Sharing the kinetic energy among the terms of the potential −0.25/r^(3/2) − 0.5/r + r⁴

In the continuum in three dimensions, H = −∇² + V(r) (ħ = 1, mass ½), with V(r) = −0.25/r^(3/2) − 0.5/r + r⁴. Bound the lowest level E for ℓ = 0, ℓ = 4 and ℓ = 6 by splitting H into three one-term problems. Errors, in brackets, are relative to the kinetic energy.

Bounds are rounded outwards (lower ones down, upper ones up), and the scaled levels ε are rounded down. Errors come from the printed numbers.

Give each term a share x of T = −∇². The lowest level of a sum is at least the sum of the lowest levels, which by scaling are 0.00390625ε/x³ for −0.25/r^(3/2), 0.25ε/x for −0.5/r and x^(2/3) ε for r⁴. Each ε is the level for coefficients of unit size. It depends on λ, where the centrifugal term is (λ² − ¼)/r². For −1/r, ε = −1/(1 + 2λ)². Validated node counts bound ε from below in the other cases. The best shares make ⟨T⟩ equal in the pieces' own ground states. Next, λ²/r² can have its own shares y, so that a piece's kinetic part is proportional to x(−d²/dr² − 1/(4r²)) + yλ²/r², and its own λ is λ√(y/x). The best y make the pieces agree on ⟨1/r²⟩ too. Moments are uncertified, as is a piece's slack, which is its energy in the true state minus its lowest level. Errors are measured from the middle of the true level's interval.

For ℓ = 0, λ = 0.5, and the true level has 2.5257 < E < 2.5258, ⟨T⟩ ≈ 2.88 and ⟨1/r²⟩ ≈ 4.18. With ε = −0.29863, −0.25 and 3.79967, equal shares give −0.031 − 0.188 + 1.827, or E ≥ 1.60 (32%), and ⟨T⟩ ≈ 0.283, 0.563 and 3.65. Shares 0.186, 0.147 and 0.667 give −0.181 − 0.425 + 2.901, or E ≥ 2.29 (8.2%), with ⟨T⟩ ≈ 2.92, 2.89 and 2.90, and ⟨1/r²⟩ ≈ 7.05, 5.78 and 3.50. With both kinds of share:
term | x | y | own λ | ε | level | ⟨1/r²⟩ | share of slack
−0.25/r^(3/2) | 0.057 | 0.334 | 1.2103 | −0.00741467 | −0.1564 | 4.39 | 42%
−0.5/r | 0.087 | 0.233 | 0.81825 | −0.143861 | −0.4134 | 4.41 | 40%
r⁴ | 0.856 | 0.433 | 0.35561 | 3.36411 | 3.0329 | 4.41 | 18%
This sums to E ≥ 2.463 (2.2%), so y removes 73% of the error. The radial function exp(−½(r/b)²) has ⟨H⟩ ≈ 1.5/b² − 0.345684/b^(3/2) − 0.56419/b + 3.75b⁴. At b = 0.723 that is 2.8696 − 0.5623 − 0.7803 + 1.0247, so E ≤ 2.552 (0.91%).

For ℓ = 4, λ = 4.5, and the true level has 18.807854 < E < 18.807855, ⟨T⟩ ≈ 13.0 and ⟨1/r²⟩ ≈ 0.506. With ε = −0.00000809249, −0.01 and 19.3012, equal shares give −9×10⁻⁷ − 0.01 + 9.28, or E ≥ 9.2 (74%), and ⟨T⟩ ≈ 7.68×10⁻⁶, 0.0225 and 18.6. Shares 0.00925, 0.0139 and 0.97685 give −0.0399 − 0.1799 + 19.0022, or E ≥ 18.782 (0.20%), with ⟨T⟩ ≈ 13.0, 12.9 and 13.0, and ⟨1/r²⟩ ≈ 0.594, 0.575 and 0.505. With both kinds of share:
term | x | y | own λ | ε | level | ⟨1/r²⟩
−0.25/r^(3/2) | 0.00093 | 0.0105 | 15.120 | −0.00000000768482 | −0.037320 | 0.515
−0.5/r | 0.0029 | 0.0162 | 10.636 | −0.00201603 | −0.173796 | 0.506
r⁴ | 0.99617 | 0.9733 | 4.4480 | 19.067 | 19.018284 | 0.506
This sums to E ≥ 18.80716 (0.0053%), so y removes 97% of the error. The radial function r⁴ exp(−½(r/b)^2.4) has ⟨H⟩ ≈ 8.68004/b² − 0.10894/b^(3/2) − 0.284084/b + 14.1437b⁴. At b = 0.818 that is 12.97224 − 0.14725 − 0.34729 + 6.33252, so E ≤ 18.8103 (0.019%).

For ℓ = 6, λ = 6.5, and the true level has 28.389608 < E < 28.389609, ⟨T⟩ ≈ 19.3 and ⟨1/r²⟩ ≈ 0.385. With ε = −0.00000101928, −1/196 and 28.8151, equal shares give −1×10⁻⁷ − 0.004 + 13.85, or E ≥ 13.8 (76%), and ⟨T⟩ ≈ 9.68×10⁻⁷, 0.0115 and 27.7. Shares 0.00499, 0.00813 and 0.98688 give −0.0320 − 0.1569 + 28.5625, or E ≥ 28.373 (0.086%), with ⟨T⟩ ≈ 19.3, 19.3 and 19.3, and ⟨1/r²⟩ ≈ 0.433, 0.424 and 0.385. With both kinds of share:
term | x | y | own λ | ε | level | ⟨1/r²⟩
−0.25/r^(3/2) | 0.00074 | 0.00544 | 17.624 | −0.00000000312524 | −0.030126 | 0.386
−0.5/r | 0.0014 | 0.00912 | 16.590 | −0.000855964 | −0.152851 | 0.385
r⁴ | 0.99786 | 0.98544 | 6.4594 | 28.613 | 28.572164 | 0.385
This sums to E ≥ 28.38918 (0.0022%), so y removes 97% of the error. The radial function r⁶ exp(−½(r/b)^2.4) has ⟨H⟩ ≈ 12.39968/b² − 0.0867129/b^(3/2) − 0.24486/b + 23.058887b⁴. At b = 0.802 that is 19.27799 − 0.12073 − 0.30531 + 9.53972, so E ≤ 28.3917 (0.011%).